# Selected configuration interaction with a rigorous bound on everything left out: one C–C σ bond and one C–N σ bond of aminoacetonitrile

Aminoacetonitrile (C₂H₄N₂, SMILES NCC#N, with its heavy atoms numbered from the left). Bond lengths in Å: N1–C2 1.46; C2–C3 1.45. We keep 4 electrons in 4 localized RHF/cc-pVDZ orbitals, and freeze the other 26. Filled in the mean field: 1 = σ(C2–C3), 2 = σ(N1–C2). Empty: 3 = σ*(N1–C2), 4 = σ*(C2–C3). The exchange integrals (pq|pq) listed below are rounded up, to keep the repulsion positive.

H = Σ h_pq E_pq + ½ Σ (pq|rs) (E_pq E_rs − δ_qr E_ps), where E_pq = a†_p↑ a_q↑ + a†_p↓ a_q↓. It is defined by these rounded integrals, in units of 5 millihartree, with h_pq = h_qp and (pq|rs) = (qp|rs) = (rs|pq). Any others are zero.
h11 = −472, h22 = −472, h33 = −279, h44 = −266, h12 = −25, h13 = 10, h14 = −26, h23 = 25, h24 = −10, h34 = 9
(11|11) = 146, (11|22) = 78, (11|33) = 83, (11|44) = 132, (22|22) = 149, (22|33) = 134, (22|44) = 87, (33|33) = 132, (33|44) = 93, (44|44) = 133
(12|12) = 3, (13|13) = 4, (14|14) = 30, (23|23) = 34, (24|24) = 4, (34|34) = 6
(11|12) = 2, (11|14) = −5, (11|23) = −18, (11|24) = 6, (11|34) = −3, (22|12) = 3, (22|13) = −6, (22|14) = 16, (22|23) = 8, (22|34) = −3, (33|12) = 2, (33|13) = −4, (33|14) = 19, (33|23) = 4, (33|34) = −1, (44|12) = 2, (44|14) = 3, (44|23) = −21, (44|24) = 4, (44|34) = −1
(12|13) = −3, (12|14) = 2, (12|23) = −2, (12|24) = 2, (12|34) = −3, (13|14) = −2, (13|23) = −1, (13|24) = −2, (13|34) = 4, (14|23) = −7, (14|24) = −1, (14|34) = 2, (23|24) = −1, (23|34) = −1, (24|34) = −4

Proved bounds are rounded outwards, and the gaps between them come from the printed numbers. Means, estimates and other approximate numbers below are rounded one at a time, so a list of them can miss its exact total in the last digit, and one that shows as zero may just be small.

Let E be the lowest energy of 4 electrons with total spin 0. Diagonalizing H among a few configurations gives an upper bound, and second-order perturbation theory estimates what the others add. The aim is to turn that estimate into a lower bound, without using any matrix element between two of the others. Write n1 = E_11, T12 = E_12 + E_21 and so on.

## A cheap bound that depends only on the occupations

Let δn = n − (2, 2, 0, 0), and let X_pq be δn_p for p = q and T_pq for p < q. Let W = ½ Σ (pq|rs) X_pq X_rs, summed over p ≤ q and r ≤ s. Then H − W is a one-electron operator, which is h plus the mean field's Hartree potential, less its Hartree energy and the self-interaction ½ Σ (pr|rq) E_pq:
H − W = −1359 − 115.5 δn1 − 113 δn2 + 67 δn3 + 85.5 δn4 − 16.5 T12 − 6 T14 + 2.5 T23 − 0.5 T24 − 0.5 T34
Completing the square on each T in W leaves a screened repulsion between the δn alone. Rounded, with its diagonal lowered until an exact Cholesky factorization shows that W − W′ is a sum of squares, it is
W′ = 60.5 δn1² + 64 δn2² + 56.5 δn3² + 56 δn4² + 87 δn1 δn2 + 89 δn1 δn3 + 112 δn1 δn4 + 116 δn2 δn3 + 92 δn2 δn4 + 94 δn3 δn4
Squaring a_p ± a_q and its adjoint shows that ±T_pq is at most n_p + n_q, at most 4 − n_p − n_q, and so at most 2. Bound each T in H − W by the first of these if the mean field puts fewer than two electrons in p and q, by the second if it puts more, and otherwise by 2. Then H ≥ M, where
M = −1377 − 99 δn1 − 96.5 δn2 + 66.5 δn3 + 85 δn4 + W′

From here on, write the occupations in a row, and measure energies from that of the mean-field determinant 2200, which is −1287. M is −90 there, so it is a poor bound by itself. But it is positive for most occupations, and only one of the 19 ways to occupy the orbitals with this spin has M ≤ 0:
2200: −90

## Completing the square on the coupling

Let P project on some chosen occupations, with all their spin couplings, and Q on the rest. Take an energy L below the M of all the rest, and let D = Q (M − L) Q and C = Q H P. Then
H − L = (D + C)† D⁻¹ (D + C) + Q (H − M) Q + [P (H − L) P − C† D⁻¹ C].
The first two terms are nonnegative, so E ≥ L whenever the small matrix in brackets is. That matrix is second-order perturbation theory, with M in its denominators in place of the true energies. In each round below, the matrix in brackets was checked to be positive in exact arithmetic, and the upper bound, which is the lowest eigenvalue of PHP rounded up, was checked too. We stop if the two bounds differ by less than 1 millihartree plus 12% of the upper bound's size. Start with P as the occupations just listed.

## Round 1

P has one state. The upper bound is 0.00, and the highest L that works is −8.09. The lowest eigenvector x of the matrix in brackets has its main weights of about 1.00 on 2200.
For the main occupations outside P, the table shows the length v of the part of Hx that has them, the mean energy H̄ of that part, and how much it lowers the energy of x in perturbation theory and in the bound. The table has up to ten of them, those for which its last column is largest.

| occupations | v | H̄ | M | v²/(H̄ − L) | v²/(M − L) |
| --- | --- | --- | --- | --- | --- |
| 2020 | 34.00 | 387.0 | 254 | 2.93 | 4.41 |
| 2011 | 1.41 | 439.0 | 301 | 0.00 | 0.01 |
| 2002 | 4.00 | 558.0 | 385 | 0.03 | 0.04 |
| 1201 | 1.41 | 239.0 | 98.5 | 0.01 | 0.02 |
| 1120 | 1.41 | 394.0 | 266 | 0.00 | 0.01 |
| 1111 | 12.49 | 452.4 | 266 | 0.34 | 0.57 |
| 1102 | 1.41 | 429.0 | 303 | 0.00 | 0.01 |
| 0220 | 4.00 | 534.0 | 353 | 0.03 | 0.04 |
| 0211 | 2.83 | 450.0 | 306 | 0.02 | 0.03 |
| 0202 | 30.00 | 433.0 | 296 | 2.04 | 2.96 |

Summed over everything outside P, with unrounded values, the energy of x is lowered by about 5.40 in perturbation theory and by 8.09 in the bound.
In the table, the difference is largest for 2020 and 0202, so move those into P.

## Round 2

P has three states. The upper bound is −5.00, and the highest L that works is −5.72. The lowest eigenvector x of the matrix in brackets has its main weights of about 0.99 on 2200.

Summed over everything outside P, with unrounded values, the energy of x is lowered by about 0.44 in perturbation theory and by 0.72 in the bound.
The two bounds are now close, so stop here.

## Result

So −1292.72 ≤ E ≤ −1292.00 is proved for this Hamiltonian. The window is 0.72 wide (about 3.6 millihartree), against the 5 by which the upper bound lies below the mean-field determinant. Diagonalizing in floating point gives E ≈ −1292.45, which isn't part of the proof.

# The same method for one C–C σ bond and one C–N σ bond of aminoacetonitrile with its N1–C2 bond stretched to 2.30 Å

Aminoacetonitrile (C₂H₄N₂, SMILES NCC#N, with its heavy atoms numbered from the left), with its N1–C2 bond stretched from 1.46 to 2.30 Å. Bond lengths in Å: C2–C3 1.45. We keep 4 electrons in 4 localized RHF/cc-pVDZ orbitals, and freeze the other 26. Filled in the mean field: 1 = σ(C2–C3), 2 = σ(N1–C2). Empty: 3 = σ*(N1–C2), 4 = σ*(C2–C3). The exchange integrals (pq|pq) listed below are rounded up, to keep the repulsion positive.

H = Σ h_pq E_pq + ½ Σ (pq|rs) (E_pq E_rs − δ_qr E_ps), where E_pq = a†_p↑ a_q↑ + a†_p↓ a_q↓. It is defined by these rounded integrals, in units of 5 millihartree, with h_pq = h_qp and (pq|rs) = (qp|rs) = (rs|pq). Any others are zero.
h11 = −449, h22 = −308, h33 = −272, h44 = −237, h12 = −12, h13 = 4, h14 = −15, h23 = 41, h24 = −8, h34 = 8
(11|11) = 145, (11|22) = 66, (11|33) = 72, (11|44) = 133, (22|22) = 93, (22|33) = 95, (22|44) = 69, (33|33) = 104, (33|44) = 77, (44|44) = 133
(12|12) = 4, (13|13) = 4, (14|14) = 31, (23|23) = 35, (24|24) = 3, (34|34) = 5
(11|13) = 2, (11|14) = −5, (11|23) = −24, (11|24) = 5, (11|34) = −3, (22|12) = 4, (22|13) = −4, (22|14) = 10, (22|23) = 4, (22|24) = 1, (22|34) = −2, (33|12) = 3, (33|13) = −4, (33|14) = 14, (33|23) = 3, (33|34) = −1, (44|13) = 2, (44|14) = 1, (44|23) = −27, (44|24) = 3, (44|34) = −1
(12|13) = −3, (12|14) = 3, (12|23) = −2, (12|24) = 2, (12|34) = −3, (13|14) = −2, (13|24) = −2, (13|34) = 3, (14|23) = −8, (14|24) = −1, (14|34) = 2, (23|24) = −1, (23|34) = −1, (24|34) = −3

Let E be the lowest energy of 4 electrons with total spin 0.

## A cheap bound that depends only on the occupations

Let δn = n − (2, 2, 0, 0), and let X_pq be δn_p for p = q and T_pq for p < q. Let W = ½ Σ (pq|rs) X_pq X_rs, summed over p ≤ q and r ≤ s. Then H − W is a one-electron operator, which is h plus the mean field's Hartree potential, less its Hartree energy and the self-interaction ½ Σ (pr|rq) E_pq:
H − W = −1093 − 119 δn1 − 57.5 δn2 − 12 δn3 + 81 δn4 − 5.5 T12 + T13 − 5.5 T14 + 0.5 T23 + T24 + 0.5 T34
Completing the square on each T in W leaves a screened repulsion between the δn alone. Rounded, with its diagonal lowered until an exact Cholesky factorization shows that W − W′ is a sum of squares, it is
W′ = 55 δn1² + 42 δn2² + 46.5 δn3² + 52 δn4² + 75 δn1 δn2 + 83 δn1 δn3 + 103 δn1 δn4 + 87 δn2 δn3 + 76 δn2 δn4 + 85 δn3 δn4
Squaring a_p ± a_q and its adjoint shows that ±T_pq is at most n_p + n_q, at most 4 − n_p − n_q, and so at most 2. Bound each T in H − W by the first of these if the mean field puts fewer than two electrons in p and q, by the second if it puts more, and otherwise by 2. Then H ≥ M, where
M = −1109 − 113.5 δn1 − 52 δn2 − 12.5 δn3 + 80.5 δn4 + W′

From here on, write the occupations in a row, and measure energies from that of the mean-field determinant 2200, which is −1020. M is −89 there, so it is a poor bound by itself. But it is positive for most occupations, and only three of the 19 ways to occupy the orbitals with this spin have M ≤ 0:
2200: −89, 2110: −48, 2020: −4

## Completing the square on the coupling

In each round below, the matrix in brackets was checked to be positive in exact arithmetic, and the upper bound, which is the lowest eigenvalue of PHP rounded up, was checked too. Start with P as the occupations just listed.

## Round 1

P has three states. The upper bound is −10.43, and the highest L that works is −14.32. The lowest eigenvector x of the matrix in brackets has its main weights of about 0.92 on 2200 and 0.08 on 2020.

| occupations | v | H̄ | M | v²/(H̄ − L) | v²/(M − L) |
| --- | --- | --- | --- | --- | --- |
| 2011 | 2.54 | 215.0 | 108.5 | 0.03 | 0.05 |
| 1210 | 0.80 | 135.0 | 30.5 | 0.00 | 0.01 |
| 1201 | 2.69 | 238.0 | 109 | 0.03 | 0.06 |
| 1120 | 2.38 | 188.0 | 69.5 | 0.03 | 0.07 |
| 1111 | 10.90 | 303.0 | 151 | 0.37 | 0.72 |
| 1021 | 1.95 | 347.0 | 196 | 0.01 | 0.02 |
| 0220 | 2.71 | 367.0 | 187 | 0.02 | 0.04 |
| 0211 | 2.71 | 360.0 | 237.5 | 0.02 | 0.03 |
| 0202 | 29.76 | 426.0 | 315 | 2.01 | 2.69 |
| 0022 | 8.69 | 537.0 | 404 | 0.14 | 0.18 |

Summed over everything outside P, with unrounded values, the energy of x is lowered by about 2.68 in perturbation theory and by 3.89 in the bound.
In the table, the difference is largest for 1111 and 0202, so move those into P.

## Round 2

P has six states. The upper bound is −12.80, and the highest L that works is −13.47. The lowest eigenvector x of the matrix in brackets has its main weights of about 0.91 on 2200 and 0.08 on 2020.

Summed over everything outside P, with unrounded values, the energy of x is lowered by about 0.43 in perturbation theory and by 0.68 in the bound.
The two bounds are now close, so stop here.

## Result

So −1033.47 ≤ E ≤ −1032.80 is proved for this Hamiltonian. The window is 0.67 wide (about 3.4 millihartree), against the 12.8 by which the upper bound lies below the mean-field determinant. Diagonalizing in floating point gives E ≈ −1033.20, which isn't part of the proof.

# The same method for one C–C σ bond and one C–N σ bond of aminoacetonitrile with its N1–C2 bond stretched to 3.25 Å

Aminoacetonitrile (C₂H₄N₂, SMILES NCC#N, with its heavy atoms numbered from the left), with its N1–C2 bond stretched from 1.46 to 3.25 Å. Bond lengths in Å: C2–C3 1.45. We keep 4 electrons in 4 localized RHF/cc-pVDZ orbitals, and freeze the other 26. Filled in the mean field: 1 = σ(C2–C3), 2 = σ(N1–C2). Empty: 3 = σ*(N1–C2), 4 = σ*(C2–C3). The exchange integrals (pq|pq) listed below are rounded up, to keep the repulsion positive.

H = Σ h_pq E_pq + ½ Σ (pq|rs) (E_pq E_rs − δ_qr E_ps), where E_pq = a†_p↑ a_q↑ + a†_p↓ a_q↓. It is defined by these rounded integrals, in millihartree, with h_pq = h_qp and (pq|rs) = (qp|rs) = (rs|pq). Any others are zero.
h11 = −2194, h22 = −1300, h33 = −1208, h44 = −1133, h12 = −58, h13 = −4, h14 = −59, h23 = 271, h24 = −39, h34 = 32
(11|11) = 723, (11|22) = 314, (11|33) = 304, (11|44) = 662, (22|22) = 372, (22|33) = 392, (22|44) = 327, (33|33) = 439, (33|44) = 324, (44|44) = 666
(12|12) = 20, (13|13) = 14, (14|14) = 150, (23|23) = 192, (24|24) = 15, (34|34) = 18
(11|12) = 6, (11|13) = 18, (11|14) = −24, (11|23) = −140, (11|24) = 23, (11|34) = −16, (22|12) = 14, (22|13) = −14, (22|14) = 46, (22|23) = −5, (22|24) = 5, (22|34) = −4, (33|12) = 11, (33|13) = −14, (33|14) = 53, (33|23) = 35, (33|24) = 3, (33|34) = −1, (44|12) = 6, (44|13) = 15, (44|14) = 7, (44|23) = −154, (44|24) = 16, (44|34) = −7
(12|13) = −14, (12|14) = 12, (12|23) = −14, (12|24) = 10, (12|34) = −14, (13|14) = −11, (13|23) = −1, (13|24) = −10, (13|34) = 12, (14|23) = −43, (14|24) = −5, (14|34) = 10, (23|24) = −4, (24|34) = −15

Let E be the lowest energy of 4 electrons with total spin 0.

## A cheap bound that depends only on the occupations

Let δn = n − (2, 2, 0, 0), and let X_pq be δn_p for p = q and T_pq for p < q. Let W = ½ Σ (pq|rs) X_pq X_rs, summed over p ≤ q and r ≤ s. Then H − W is a one-electron operator, which is h plus the mean field's Hartree potential, less its Hartree energy and the self-interaction ½ Σ (pr|rq) E_pq:
H − W = −5048 − 573.5 δn1 − 227.5 δn2 − 147.5 δn3 + 420.5 δn4 − 25 T12 + 4 T13 − 17.5 T14 − 19.5 T23 + 0.5 T24 + 3.5 T34
Completing the square on each T in W leaves a screened repulsion between the δn alone. Rounded, with its diagonal lowered until an exact Cholesky factorization shows that W − W′ is a sum of squares, it is
W′ = 204.5 δn1² + 172 δn2² + 194.5 δn3² + 210.5 δn4² + 343 δn1 δn2 + 361 δn1 δn3 + 394 δn1 δn4 + 360 δn2 δn3 + 342 δn2 δn4 + 366 δn3 δn4
Squaring a_p ± a_q and its adjoint shows that ±T_pq is at most n_p + n_q, at most 4 − n_p − n_q, and so at most 2. Bound each T in H − W by the first of these if the mean field puts fewer than two electrons in p and q, by the second if it puts more, and otherwise by 2. Then H ≥ M, where
M = −5131 − 548.5 δn1 − 202.5 δn2 − 151 δn3 + 417 δn4 + W′

From here on, write the occupations in a row, and measure energies from that of the mean-field determinant 2200, which is −4677. M is −454 there, so it is a poor bound by itself. But it is positive for most occupations, and only four of the 19 ways to occupy the orbitals with this spin have M ≤ 0:
2200: −454, 2110: −396, 2020: −325, 1210: −18.5

## Completing the square on the coupling

In each round below, the matrix in brackets was checked to be positive in exact arithmetic, and the upper bound, which is the lowest eigenvalue of PHP rounded up, was checked too. Start with P as the occupations just listed.

## Round 1

P has four states. The upper bound is −112.6, and the highest L that works is −131.4. The lowest eigenvector x of the matrix in brackets has its main weights of about 0.74 on 2200 and 0.26 on 2020.

| occupations | v | H̄ | M | v²/(H̄ − L) | v²/(M − L) |
| --- | --- | --- | --- | --- | --- |
| 2011 | 11.9 | 781 | 272 | 0.2 | 0.4 |
| 1201 | 6.4 | 1181 | 532.5 | 0.0 | 0.1 |
| 1120 | 25.8 | 726 | 50.5 | 0.8 | 3.7 |
| 1111 | 38.7 | 1195 | 596.5 | 1.1 | 2.1 |
| 1021 | 13.4 | 1409 | 673.5 | 0.1 | 0.2 |
| 0211 | 16.5 | 1681 | 988 | 0.2 | 0.2 |
| 0202 | 128.5 | 2127 | 1561 | 7.3 | 9.8 |
| 0121 | 8.4 | 1831 | 1063 | 0.0 | 0.1 |
| 0112 | 10.6 | 2422 | 1631 | 0.0 | 0.1 |
| 0022 | 75.9 | 2360 | 1714 | 2.3 | 3.1 |

Summed over everything outside P, with unrounded values, the energy of x is lowered by about 12.1 in perturbation theory and by 19.7 in the bound.
In the table, the difference is largest for 1120, 1111, 0202 and 0022, so move those into P.

## Round 2

P has nine states. The upper bound is −124.7, and the highest L that works is −125.9. The lowest eigenvector x of the matrix in brackets has its main weights of about 0.74 on 2200 and 0.25 on 2020.

Summed over everything outside P, with unrounded values, the energy of x is lowered by about 0.6 in perturbation theory and by 1.1 in the bound.
The two bounds are now close, so stop here.

## Result

So −4802.9 ≤ E ≤ −4801.7 is proved for this Hamiltonian. The window is 1.2 millihartree wide, against the 124.7 by which the upper bound lies below the mean-field determinant. Diagonalizing in floating point gives E ≈ −4802.4, which isn't part of the proof.

# The same method for 5 electrons in 5 orbitals of the radical CB[NH]

The radical CH₅BN (SMILES CB[NH]). Its heavy atoms lie in the xy plane. Bond lengths in Å: B–N 1.31; B–H7 1.18. We keep 5 electrons in 5 localized ROHF/6-31G orbitals of the doublet, and freeze the other 18. Filled in the mean field: 1 = σ(B–H7), 2 = πz(B–N). Half filled: 3 = p(N). Empty: 4 = πz*(B–N), 5 = σ*(B–H7). The exchange integrals (pq|pq) listed below are rounded up, to keep the repulsion positive.

H = Σ h_pq E_pq + ½ Σ (pq|rs) (E_pq E_rs − δ_qr E_ps), where E_pq = a†_p↑ a_q↑ + a†_p↓ a_q↓. It is defined by these rounded integrals, in units of 10 millihartree, with h_pq = h_qp and (pq|rs) = (qp|rs) = (rs|pq). Any others are zero.
h11 = −201, h22 = −212, h33 = −209, h44 = −158, h55 = −118, h13 = −8, h15 = −8, h24 = 13, h35 = 4
(11|11) = 62, (11|22) = 29, (11|33) = 28, (11|44) = 39, (11|55) = 59, (22|22) = 58, (22|33) = 54, (22|44) = 41, (22|55) = 31, (33|33) = 63, (33|44) = 37, (33|55) = 30, (44|44) = 47, (44|55) = 41, (55|55) = 60
(12|12) = 1, (13|13) = 2, (14|14) = 4, (15|15) = 14, (23|23) = 3, (24|24) = 9, (25|25) = 1, (34|34) = 1, (35|35) = 2, (45|45) = 3
(11|13) = −5, (11|15) = −4, (11|24) = 5, (11|35) = 3, (22|13) = 4, (22|15) = 4, (22|24) = −11, (22|35) = −4, (33|13) = 5, (33|15) = 3, (33|24) = −12, (33|35) = −6, (44|13) = 1, (44|15) = 7, (44|24) = 2, (44|35) = −1, (55|13) = −4, (55|15) = −4, (55|24) = 5, (55|35) = 3
(12|14) = 1, (12|45) = 1, (13|15) = 2, (13|24) = −2, (13|35) = −1, (14|25) = 1, (14|45) = 3, (15|24) = 2, (15|35) = −2, (23|34) = −1, (24|35) = 2, (25|45) = 1

Let E be the lowest energy of 5 electrons with total spin 1/2.

## A cheap bound that depends only on the occupations

Let δn = n − (2, 2, 1, 0, 0), and let X_pq be δn_p for p = q and T_pq for p < q. Let W = ½ Σ (pq|rs) X_pq X_rs, summed over p ≤ q and r ≤ s. Then H − W is a one-electron operator, which is h plus the mean field's Hartree potential, less its Hartree energy and the self-interaction ½ Σ (pr|rq) E_pq:
H − W = −674 − 32.5 δn1 − 20 δn2 − 17.5 δn3 + 7 δn4 + 52 δn5 − 4 T13 − 2 T15 − 7 T24 − 3.5 T35
Completing the square on each T in W leaves a screened repulsion between the δn alone. Rounded, with its diagonal lowered until an exact Cholesky factorization shows that W − W′ is a sum of squares, it is
W′ = 24 δn1² + 20 δn2² + 19 δn3² + 21 δn4² + 25 δn5² + 39 δn1 δn2 + 42 δn1 δn3 + 41 δn1 δn4 + 49 δn1 δn5 + 35 δn2 δn3 + 40 δn2 δn4 + 40 δn2 δn5 + 36 δn3 δn4 + 43 δn3 δn5 + 43 δn4 δn5
Squaring a_p ± a_q and its adjoint shows that ±T_pq is at most n_p + n_q, at most 4 − n_p − n_q, and so at most 2. Bound each T in H − W by the first of these if the mean field puts fewer than two electrons in p and q, by the second if it puts more, and otherwise by 2. Then H ≥ M, where
M = −699.5 − 28.5 δn1 − 20 δn2 − 17 δn3 + 7 δn4 + 48.5 δn5 + W′

From here on, write the occupations in a row, and measure energies from that of the mean-field determinant 22100, which is −642. M is −57.5 there, so it is a poor bound by itself. But it is positive for most occupations, and only ten of the 51 ways to occupy the orbitals with this spin have M ≤ 0:
22100: −57.5, 22010: −29.5, 21200: −50.5, 21110: −29.5, 21020: −0.5, 20210: −21.5, 12200: −45, 12110: −18, 11210: −18, 02210: −4.5

## Completing the square on the coupling

In each round below, the matrix in brackets was checked to be positive in exact arithmetic, and the upper bound, which is the lowest eigenvalue of PHP rounded up, was checked too. Start with P as the occupations just listed.

## Round 1

P has 13 states. The upper bound is −0.22, and the highest L that works is −13.32. The lowest eigenvector x of the matrix in brackets has its main weights of about 0.88 on 22100 and 0.12 on 21110.

| occupations | v | H̄ | M | v²/(H̄ − L) | v²/(M − L) |
| --- | --- | --- | --- | --- | --- |
| 22001 | 0.94 | 97.0 | 9 | 0.01 | 0.04 |
| 21011 | 3.66 | 169.2 | 39 | 0.07 | 0.26 |
| 20120 | 14.52 | 99.0 | 0.5 | 1.88 | 15.26 |
| 12101 | 1.53 | 76.9 | 19.5 | 0.03 | 0.07 |
| 12002 | 1.81 | 182.0 | 86 | 0.02 | 0.03 |
| 11111 | 4.51 | 129.9 | 48.5 | 0.14 | 0.33 |
| 02201 | 2.15 | 132.0 | 32 | 0.03 | 0.10 |
| 02120 | 3.26 | 122.0 | 29.5 | 0.08 | 0.25 |
| 02102 | 13.03 | 176.0 | 96.5 | 0.90 | 1.55 |
| 01112 | 4.87 | 222.7 | 126.5 | 0.10 | 0.17 |

Summed over everything outside P, with unrounded values, the energy of x is lowered by about 3.28 in perturbation theory and by 18.14 in the bound.
In the table, the difference is largest for 20120, so move that into P.

## Round 2

P has 14 states. The upper bound is −1.13, and the highest L that works is −4.24. The lowest eigenvector x of the matrix in brackets has its main weights of about 0.98 on 22100.

| occupations | v | H̄ | M | v²/(H̄ − L) | v²/(M − L) |
| --- | --- | --- | --- | --- | --- |
| 21011 | 2.64 | 169.1 | 39 | 0.04 | 0.16 |
| 12101 | 1.96 | 78.7 | 19.5 | 0.05 | 0.16 |
| 12002 | 1.83 | 182.0 | 86 | 0.02 | 0.04 |
| 11111 | 3.56 | 132.9 | 48.5 | 0.09 | 0.24 |
| 10220 | 0.76 | 91.0 | 11 | 0.01 | 0.04 |
| 02201 | 2.61 | 132.0 | 32 | 0.05 | 0.19 |
| 02120 | 3.77 | 122.0 | 29.5 | 0.11 | 0.42 |
| 02102 | 13.69 | 176.0 | 96.5 | 1.04 | 1.86 |
| 01211 | 0.86 | 153.7 | 60 | 0.00 | 0.01 |
| 00122 | 1.34 | 277.0 | 158.5 | 0.01 | 0.01 |

Summed over everything outside P, with unrounded values, the energy of x is lowered by about 1.43 in perturbation theory and by 3.15 in the bound.
In the table, the difference is largest for 02120 and 02102, so move those into P.

## Round 3

P has 16 states. The upper bound is −2.31, and the highest L that works is −3.28. The lowest eigenvector x of the matrix in brackets has its main weights of about 0.96 on 22100.

| occupations | v | H̄ | M | v²/(H̄ − L) | v²/(M − L) |
| --- | --- | --- | --- | --- | --- |
| 22001 | 0.26 | 97.0 | 9 | 0.00 | 0.01 |
| 21011 | 2.63 | 169.1 | 39 | 0.04 | 0.16 |
| 12101 | 2.23 | 78.8 | 19.5 | 0.06 | 0.22 |
| 12002 | 2.27 | 182.0 | 86 | 0.03 | 0.06 |
| 11111 | 3.53 | 130.4 | 48.5 | 0.09 | 0.24 |
| 10220 | 0.88 | 91.0 | 11 | 0.01 | 0.05 |
| 02201 | 3.29 | 132.0 | 32 | 0.08 | 0.31 |
| 01211 | 0.76 | 152.5 | 60 | 0.00 | 0.01 |
| 01112 | 1.16 | 216.4 | 126.5 | 0.01 | 0.01 |
| 00122 | 2.15 | 277.0 | 158.5 | 0.02 | 0.03 |

Summed over everything outside P, with unrounded values, the energy of x is lowered by about 0.34 in perturbation theory and by 1.11 in the bound.
In the table, the difference is largest for 21011, 12101, 11111, 10220 and 02201, so move those into P.

## Round 4

P has 27 states. The upper bound is −2.53, and the highest L that works is −2.71. The lowest eigenvector x of the matrix in brackets has its main weights of about 0.97 on 22100.

Summed over everything outside P, with unrounded values, the energy of x is lowered by about 0.09 in perturbation theory and by 0.21 in the bound.
The two bounds are now close, so stop here.

## Result

So −644.71 ≤ E ≤ −644.53 is proved for this Hamiltonian. The window is 0.18 wide (about 1.8 millihartree), against the 2.53 by which the upper bound lies below the mean-field determinant. Diagonalizing in floating point gives E ≈ −644.61, which isn't part of the proof.